Two unequal rooms joined by one door

The hard box 0 < x < 10, 0 < y < 8 has a thin hard wall at x = 6, open for 1 < y < 4. Bound the lowest levels of the continuum −∇².

Bounds, including those on the lowest level's shift, are rounded outwards (lower ones down, upper ones up). Gaps, percentages and the shift come from the printed numbers.

Without the wall, the first levels are 41π²/1600 = 0.2529 and 89π²/1600 = 0.5490. With the door shut, the first is 25π²/576 = 0.42837. At energy E, the mode sin qy with q = mπ/8 has κ = √(q² − E), and with unit value at the wall and zero at both ends, its slope drops there by D = κ(coth 6κ + coth 4κ).

Weinstein's method lowers the levels by relaxing ψ = 0 on the wall to the single condition ∫gψ dy = 0. Take g = 1 on (0, 0.75), 6 on (0.75, 1), 12 on (4, 4.25) and 2 on (4.25, 8), so that G = ∫g sin qy dy = [1 + 5 cos(3q/4) − 6 cos(q) + 12 cos(4q) − 10 cos(17q/4) − 2 cos(8q)]/q. At E = 0.382:

m | κ | D | G | G²/D ≤
1 | 0.477271i | −1.8405 | 8.2037 | −36.56
2 | 0.4846 | 0.9926 | −4.173 | 17.55
3 | 1.003 | 2.007 | 0.826 | 0.34
4 | 1.444 | 2.888 | 2.339 | 1.90
5 | 1.8637 | 3.727 | 5.348 | 7.68
6 | 2.2737 | 4.547 | −0.602 | 0.08
7 | 2.6785 | 5.357 | −0.057 | 0.01
8 | 3.080 | 6.160 | 2.035 | 0.68
9 | 3.480 | 6.960 | 3.357 | 1.62
10 | 3.878 | 7.756 | −2.064 | 0.55

The later terms add at most 5.50, for a total of at most −0.65. A negative total means that the constraint removes the one level below E, so λ₁ ≥ 0.382. From above, let ψ solve −∇²ψ = Eψ in each room. Across the door it is piecewise linear, with 0 at the ends and 4 at 1.5, 6 at 2.5 and 5 at 3.5. Its transform is F = [−8 sin(q) + 6 sin(3q/2) + 3 sin(5q/2) + 9 sin(7q/2) − 10 sin(4q)]/q². At E = 0.394:

m | κ | D | F | F²D ≤
1 | 0.48968i | −2.573 | 10.333 | −274.7
2 | 0.4721 | 0.9696 | 9.893 | 94.9
3 | 0.9970 | 1.995 | 1.150 | 2.7
4 | 1.440 | 2.880 | −4.962 | 71.0
5 | 1.8605 | 3.721 | −3.674 | 50.3
6 | 2.271 | 4.542 | −0.142 | 0.1
7 | 2.6763 | 5.353 | 0.246 | 0.4
8 | 3.078 | 6.156 | −1.216 | 9.2
9 | 3.478 | 6.956 | −0.962 | 6.5
10 | 3.8765 | 7.753 | 0.683 | 3.7

The later terms add at most 34.3, for a total of at most −1.6. This has the sign of ∫|∇ψ|² − Eψ², so λ₁ ≤ 0.394. With several functions of each kind the sums become matrices, whose negative eigenvalues count the levels. The first row below starts afresh, with a constant g on each piece of wall and a single hat function in each door, and later rows subdivide these, most finely near the wall's tips.

functions g, ψ | λ₁ | λ₂ | λ₃ | λ₄ | λ₁'s gap/shift | time
2, 1 | 0.361 to 0.402 | 0.598 to 0.676 | 0.862 to 0.873 | 1.039 to 1.092 | 108% | 0.1 s
7, 5 | 0.3881 to 0.3923 | 0.6426 to 0.6515 | 0.8662 to 0.8692 | 1.065 to 1.073 | 11% | 0.2 s
14, 11 | 0.38980 to 0.39079 | 0.6459 to 0.6482 | 0.8682 to 0.8688 | 1.068 to 1.071 | 2.6% | 0.2 s
28, 23 | 0.390235 to 0.390323 | 0.6468 to 0.6471 | 0.8685 to 0.8686 | 1.069 to 1.070 | 0.23% | 0.3 s

The shift of λ₁ from the shut room is 0.03804 to 0.03814, and the table divides by the first. That is 22% of what removing the wall would give, with 38% of it open.